Zero-range trimers of two identical ⁷Li bosons and one ¹⁷³Yb atom

Two identical ⁷Li bosons and one ¹⁷³Yb atom are at rest in the continuum, with orbital angular momentum L = 0. Units are such that ħ²/2m = 1 and 7/173. The ⁷Li–¹⁷³Yb and ⁷Li–⁷Li pairs have zero-range s-wave forces, which act only while the third particle's wave number q is below Λ = 1. The scattering length is a₁ = −30, −200, −3000, ∞, 5000, 200 or 40 for the first, with a₂ = ∞. Enclose the trimers' energies E = −B.

Bounds and ranges are rounded outwards (lower ends down, upper ends up), with λ and each entry of Schur's maximum rounded up. Percentage excesses and successive ratios come from the printed bounds.

Counting levels. Below the dimer threshold, the number of levels under −B equals the number of eigenvalues above 1 of the Skorniakov–Ter-Martirosian kernel K(q, q′) on 0 < q < Λ (Birman–Schwinger). With k = ħ²/2m, a pair ij and its spectator l have kinetic energy κp² + νq², where κ = kᵢ + kⱼ and ν = kₗ + kᵢkⱼ/κ, and d(q) is the pair's inverse scattering amplitude. Passing a particle k from a pair κ to a pair κ′ contributes w/(π sin φ) times the Legendre function Q₀(z) = artanh(1/z), where sin φ = k/√(κκ′) and w counts the exchanges:
⁷Li–¹⁷³Yb has κ = 180/173 and ν = 187/180, so d₁(q) = √(0.9985q² + (173/180)B) − 1/a₁;
⁷Li–⁷Li has κ = 2 and ν ≈ 0.5405, so d₂(q) = √(0.2702q² + (1/2)B) − 1/a₂;
w = 1 and sin φ ≈ 0.03889 give K₁₁ ≈ 8.185 Q₀[((180/173)q² + (180/173)q′² + B)/((14/173)qq′)]/√(d₁(q) d₁(q′));
w = √2 and sin φ ≈ 0.6932 give K₁₂ ≈ 0.6494 Q₀[(2q² + (180/173)q′² + B)/(2qq′)]/√(d₁(q) d₂(q′)).
K is symmetric, and its other blocks vanish. These decimals are rounded, and everything is calculated from the unrounded κ, ν and sin φ.

Scale invariance. At B = 1/a = 0 and without the cut-off, each block multiplies q^(is − 1/2) by 2w sinh(φs)/[s sin 2φ cosh(πs/2)], with q measured in units of √κ. At s = 0 these form the matrix [1.0010, 2.1681; 2.1681, 0], whose top eigenvalue is at most λ = 2.726. It falls to 1 at s₀ ∈ [1.12130, 1.12131], so when every a is infinite there is an Efimov tower, with energy ratios tending to exp(2π/s₀) ≈ 271.4. Since Q₀ is positive and falls as B grows, Schur's test rules out levels below −B if d(q) ≥ λq√(ν/κ) for all q < Λ. Take a₁ = 40, where the threshold is at B ≈ 0.0006503. The worst q is Λ, so B ≤ max of κ(λΛ√(ν/κ) + 1/a)² − νΛ², that is of 6.83 and 3.48.

Sharper tests. A trace of K² or K⁴ below 1 also excludes levels. For two-sided bounds, K is interpolated at n Gauss points on each of about 5 panels (more at shallower depths). Analyticity bounds the error in the Hilbert–Schmidt norm by a δ ∝ 3⁻ⁿ, and no eigenvalue moves by more. For the lowest level:
test | B ≥ | B ≤ | its excess over the best lower bound | time
Schur's test | – | 6.83 | 10406% | <0.01 s
tr K² < 1 | – | 0.110 | 69% | 0.05 s
tr K⁴ < 1 | – | 0.0729 | 12% | 0.06 s
n = 7, δ ≈ 0.11 | 0.040 | 0.11 | 69% | 0.1 s
n = 10, δ ≈ 0.0041 | 0.0638 | 0.0662 | 1.8% | 0.09 s
n = 14, δ ≈ 5.0×10⁻⁵ | 0.064995 | 0.065024 | 0.023% | 0.1 s
n = 19, δ ≈ 2.1×10⁻⁷ | 0.06500904 | 0.06500928 | 0.00037% | 0.2 s
At that level K's largest eigenvalues in size are about 1.000, −0.624, 0.173, −0.116 and 0.033; all but the 1 are slack in the traces. The leading eigenvector is 62% ⁷Li–¹⁷³Yb and 38% ⁷Li–⁷Li. As the depth below threshold shrinks, the three highest eigenvalues rise (uncertified; the trace runs over all, unrounded):
depth | first | second | third | tr K²
6 | 0.0336 | 0.00011 | 5.8×10⁻⁷ | 0.001579
0.6 | 0.3420 | 0.0171 | 0.00114 | 0.1622
0.06 | 1.021 | 0.1817 | 0.0351 | 1.498
0.006 | 1.628 | 0.5251 | 0.1621 | 4.102
0.0006 | 2.096 | 0.9115 | 0.3513 | 7.310
6×10⁻⁶ | 2.635 | 1.293 | 0.5384 | 11.56
6×10⁻⁸ | 2.739 | 1.344 | 0.5614 | 12.34

The spectrum, with n = 19 (14 for the last column) and up to five levels. Depths are measured from the threshold.
a₁ | threshold B | depths of the levels | any other is shallower than
−30 | 0 | [0.04922, 0.04923] | 1×10⁻⁹
−200 | 0 | [0.05654, 0.05655]; [0.0001280, 0.0001281] | 1×10⁻⁹
−3000 | 0 | [0.05781, 0.05782]; [0.0001991, 0.0001992]; [4.464×10⁻⁷, 4.465×10⁻⁷] | 1×10⁻⁹
∞ | 0 | [0.057908, 0.057909]; [0.00020496, 0.00020498]; [7.5520×10⁻⁷, 7.5525×10⁻⁷]; [2.7829×10⁻⁹, 2.7832×10⁻⁹] | 1×10⁻⁹
5000 | 4.162×10⁻⁸ | [0.05796, 0.05797]; [0.0002084, 0.0002085]; [9.453×10⁻⁷, 9.454×10⁻⁷] | 1×10⁻⁹
200 | 2.601×10⁻⁵ | [0.05926, 0.05927]; [0.0002777, 0.0002778] | 3×10⁻⁹
40 | 0.0006503 | [0.06435, 0.06436]; [0.0003249, 0.0003250] | 7×10⁻⁸
At a = ∞ successive ratios lie in [282.5, 282.6], [271.3, 271.5] and [271.3, 271.4], against the limit of about 271.4.